Casimir bounds for Mn₄Fe₄ as a pair of 4-rings joined by one bond

Sites 1, 3, 5, 7 are Mn³⁺ (s = 2); sites 2, 4, 6, 8 are Fe³⁺ (s = 5/2). H = Σ J Sᵢ·Sⱼ over 9 bonds (model values, cm⁻¹):
J = 30 on 2–3, 3–4, 6–7, 7–8
J = 20 on 1–2, 1–4, 5–6, 5–8
J = 4 on 1–5
Bound E₀, the lowest of its 810,000 energies, by splitting H into solvable pieces.

Bounds are rounded outwards (lower ones down, upper ones up). Gaps, the slack and its shares come from the printed numbers.

If H is a sum of pieces, E₀ is at least the sum of their lowest eigenvalues. S(A) sums the spins on the sites A, so S(A)² = Σ s(s+1) + 2Σ Sᵢ·Sⱼ. Two such spins of sizes a and b, coupled to c (written a ⊗ b → c), have S(A)·S(B) = [c(c+1) − a(a+1) − b(b+1)]/2. Images are under the 8 symmetries generated by (6 8), (2 4) and (1 5)(2 6)(3 7)(4 8).

Minimizing each bond, E₀ ≥ −4×20×2×(5/2 + 1) − 4×2×(2 + 1) − 4×30×2×(5/2 + 1) = −1424. That would need S₁·S(2,4,5) = −2×7 − 6 = −20, below its minimum −16.

A star is a site with some of its neighbours. A linear program shares the couplings among stars:
  2 S₁·S(2,4,5) ≥ −2×2×(7 + 1) = −32; likewise S₅·S(1,6,8)
  18 S₁·S(2,4) ≥ −18×2×(5 + 1) = −216; likewise S₅·S(6,8)
  30 S₃·S(2,4) ≥ −30×2×(5 + 1) = −360; likewise S₇·S(6,8)
Pairs in several pieces get their full J: 18 + 2 = 20 on 1–2; 2×2 = 4 on 1–5 (and pairs equivalent by symmetry). So E₀ ≥ −2×32 − 2×216 − 2×360 = −1216. Bicliques such as S(1,3)·S(2,4) gain nothing.

Any state's mean energy bounds E₀ from above. A collinear state with 2, 4, 5, 7 down satisfies every bond and gives −4×150 − 4×100 − 16 = −1016. In a coupled state Sᵢ acts as gᵢS(A) (projection theorem), with g = 1 at first. Joining A to B adds the energy K times the product S(A)·S(B), where K = Σ J gᵢgⱼ over the bonds between them:
  Align S(1,3) to 4: g = 1/2.
  Align S(2,4) to 5: g = 1/2.
  Align S(5,7) to 4: g = 1/2.
  Align S(6,8) to 5: g = 1/2.
  S(5,7) with S(6,8), 4 ⊗ 5 → 1: product (2 − 20 − 30)/2 = −24, K = 2×20×(1/2)×(1/2) + 2×30×(1/2)×(1/2) = 25, energy −600; g scales by (20 − 24)/2 = −2 and 3.
  S(2,4) with S(5,6,7,8), 5 ⊗ 1 → 4: product (20 − 30 − 2)/2 = −6, K = 0, energy 0; g scales by (30 − 6)/20 = 6/5 and −1/5.
  S(1,3) with S(2,4…8), 4 ⊗ 4 → 0: product (0 − 20 − 20)/2 = −20, K = 2×20×(1/2)×(3/5) + 4×(1/5)×(1/2) + 2×30×(1/2)×(3/5) = 30.4, energy −608.
So E₀ ≤ −600 − 608 = −1208, with S = 0.

method | certified E₀ | relative gap to −1209.315
9 bonds | ≥ −1424.0 | 18%
+ 14 stars | ≥ −1216.0 | 0.55%
+ 2 bicliques | ≥ −1216.0 | 0.55%
+ mixtures of S(A)², S(B)², S(A)·S(B) (0.2 s) | ≥ −1216.0 | 0.55%
SDP, ⟨O†O⟩ ≥ 0 for O linear in the spins (10 moments, <0.1 s) | ≥ −1473.2 | 22%
SDP, O quadratic (109 moments, 0.1 s) | ≥ −1209.413 | 0.0081%
collinear | ≤ −1016.0 | 16%
coupled | ≤ −1208.0 | 0.11%
matrix-product state (10 multiplets kept, S = 0, 0.8 s) | ≤ −1209.315 | 0

Uncertified ⟨Sᵢ·Sⱼ⟩, averaged over images, in the matrix-product state (coupled state in brackets): −5.99 (−6.00) on 1–2, −2.63 (−2.00) on 1–5, −6.00 (−6.00) on 2–3. The last split's slack, −1209.315 + 1216 = 6.685, divides among its pieces by how far their means in that state (from unrounded correlations) exceed their minima:
piece | mean | minimum | share with images
2 S₁·S(2,4,5) | −29.2 | −32 | 84%
18 S₁·S(2,4) | −215.50 | −216 | 15%
30 S₃·S(2,4) | −359.957 | −360 | 1%